Relaxation rate of a facilitated spin chain with a softened constraint

In equilibrium the sites of an infinite chain independently hold 0 or 1, with probabilities 1/5 and 4/5. Site i is redrawn at rate 1 if at least one of the sets {i − 1, i + 1, i + 2} and {i + 1, i + 2, i + 3} holds only 1's, and at rate 1/20 otherwise. Bound the generator's gap Δ.

All bounds are rounded outwards (lower ones down, upper ones up). The percentage width comes from the printed bounds, as does the percentage after “at least”, which is rounded down.

Minus the generator is H = Σhᵢ, where hᵢ = g(1 − average over site i), and the rate g depends on the context, which is written with a dot for that site. Comparison with independent sites gives Δ ≥ 1/20.

On 2 free sites (in parentheses) between fixed ones, the nonzero blocks of H are
0(00,01,10,11)000 (and 9 more with this spectrum): [[8,−4,−4,0], [−1,5,0,−4], [−1,0,5,−4], [0,−1,−1,2]]/100, eigenvalues 0, 1/20 (×2), 1/10
0(00,01,10,11)110 (and 1 more with this spectrum): [[8,−4,−4,0], [−1,81,0,−80], [−1,0,81,−80], [0,−20,−20,40]]/100, characteristic polynomial x(100x − 81)(100x² − 129x + 10), eigenvalues 0, 0.0828, 81/100, 1.21
0(00,01,10,11)111 (and 1 more with this spectrum): [[84,−80,−4,0], [−20,100,0,−80], [−1,0,81,−80], [0,−20,−20,40]]/100, characteristic polynomial x(x − 1)(100x² − 205x + 86), eigenvalues 0, (41 − √305)/40, 1, (41 + √305)/40
1(00,01,10,11)100 (and 1 more with this spectrum): [[8,−4,−4,0], [−1,81,0,−80], [−1,0,5,−4], [0,−20,−1,21]]/100, characteristic polynomial x(20x − 1)(2000x² − 2200x + 181), eigenvalues 0, 1/20, 0.0896, 1.01

On 3 free sites, the slowest blocks of H are
0(000,001,010,011,100,101,110,111)000 (and 3 more with this spectrum): [[12,−4,−4,0,−4,0,0,0], [−1,9,0,−4,0,−4,0,0], [−1,0,9,−4,0,0,−4,0], [0,−1,−1,6,0,0,0,−4], [−1,0,0,0,9,−4,−4,0], [0,−1,0,0,−1,6,0,−4], [0,0,−1,0,−1,0,6,−4], [0,0,0,−1,0,−1,−1,3]]/100, eigenvalues 0, 1/20 (×3), 1/10 (×3), 3/20
0(000,001,010,011,100,101,110,111)100 (and 3 more with this spectrum): [[12,−4,−4,0,−4,0,0,0], [−1,9,0,−4,0,−4,0,0], [−1,0,9,−4,0,0,−4,0], [0,−1,−1,82,0,0,0,−80], [−1,0,0,0,9,−4,−4,0], [0,−1,0,0,−1,82,0,−80], [0,0,−1,0,−1,0,6,−4], [0,0,0,−20,0,−20,−1,41]]/100, eigenvalues 0, 1/20, 0.0774, 0.0895, 1/10, …

Upper bounds. A test function Σₓe^(ikx)uₓ gives Δ ≤ f/S, its Dirichlet form over its variance, per site. Below, [w] is 1 where the string w occurs and 0 elsewhere. For u = [000] at k = 0, f sums probability × rate × |change|² over one direction of each move that contributes: 00(1→0)00 4/3125 × 1/100 × 9; 00(1→0)01 16/3125 × 1/100 × 4; 00(1→0)10 16/3125 × 1/100 × 1; 00(1→0)110 64/15625 × 1/100 × 1; 00(1→0)111 256/15625 × 1/5 × 1; 10(1→0)00 16/3125 × 1/100 × 4; 10(1→0)01 64/3125 × 1/100 × 1; 1(1→0)00 16/625 × 1/100 × 1. S is the Fourier sum of the covariances at all distances, and both come from unrounded values. The best few distinct bounds from each length of string, with k the best multiple of π/2 or π/3 for each u:
u | mean | covariance at distance 0, 1, … | k | S | f | Δ ≤
[0] | 1/5 | 4/25 | 0 | 4/25 | 0.1014 | 0.634
[00] | 1/25 | 24/625, 4/625 | 0 | 32/625 | 0.0194 | 0.379
[10] | 4/25 | 84/625, −16/625 | π | 116/625 | 0.0884 | 0.477
[000] | 1/125 | 124/15625, 24/15625, 4/15625 | 0 | 36/3125 | 1701/390625 | 189/500
[010] | 4/125 | 484/15625, −16/15625, 64/15625 | π | 644/15625 | 0.01885 | 0.458
[0000] | 1/625 | 0.00160, 0.000317, 24/390625, 4/390625 | 0 | 928/390625 | 1888/1953125 | 59/145
[00000] | 1/3125 | 0.000320, 0.0000639, 0.0000127, 2.46×10⁻⁶, … | 0 | 0.0004788 | 0.0002125 | 0.444
[000000] | 1/15625 | 0.0000640, 0.0000128, 2.56×10⁻⁶, 5.08×10⁻⁷, … | 0 | 0.00009594 | 0.00004634 | 0.484
Optimizing u on 2, 3, 7, 9 sites (2, 4, 64, 256 parameters, 0.6 s) gives Δ ≤ 0.369, 0.312, 0.235, 0.227 at k = 0.

Lower bounds. Let εₘ be the least nonzero level of m consecutive terms with the worst fixed boundary. Terms more than 3 apart commute, so their products are ≥ 0, and ‖h‖ ≤ 1. Squaring the block and adding its translates, as Knabe did, then gives Δ ≥ (mεₘ − 3²)/(m − 3), which no length below makes positive. More flexibly, a semidefinite program makes Σᵢⱼhᵢhⱼ/(m − |i − j|) − γΣhᵢ/m + Y⊗1 − 1⊗Y ≥ 0 on the block, where Y acts on the excited states of m − 1 terms, within each class of strings that they connect. Over all translates Y cancels and only distant products are missing, so H² ≥ γH and Δ ≥ γ.
m | largest matrix | εₘ ≥ | that boundary | unknowns in Y | γ | seconds
4 | 16 | 1/20 | 0…000 | 448 | 0.0678 | 0.2
5 | 32 | 1/20 | 0…000 | 1920 | 0.139 | 3
6 | 64 | 1/20 | 0…000 | 7936 | 0.163 | 84
7 | 128 | 0.049999 | 0…000 | – | not run | 0.1
8 | 256 | 0.049999 | 0…000 | – | not run | 0.5

What mattered at m = 5. Each version of that inequality is limited by a worst block state (uncertified), whose products at distance 0, 1, … add up to about the best γ, in units of its energy. With Y = 0 it has 56, 11, 10, 18, 5% of its energy on successive terms, whereas Y forces equal shares.
version | % of its energy in the leading contexts | products by distance | γ
Y = 0 | 0·111: 56, 1·111: 29, 0·110: 4, 0·011: 3, the rest: 8 | 0.850, −0.189, −0.252, −0.549, 0.045 | none
no products beyond distance 3 | 0·111: 28, 1·111: 27, 1·011: 6, 0·110: 6, the rest: 33 | 0.5959, −0.1982, −0.2099, −0.1108 | 0.0769
full | 0·110: 14, 1·100: 12, 0·100: 9, 1·011: 8, the rest: 57 | 0.149, −0.023, −0.020, 0.004, 0.030 | 0.139

So 0.163 ≤ Δ ≤ 0.227, a width of 28% of the upper bound. The level ε₈ ≤ 0.050001, with ≈0, ≈0, ≈0, ≈0, ≈0, ≈0, 40, 60% of its energy on successive terms (averaged over its degenerate states), lies at least 69% below Δ: the ends put it inside the bulk gap.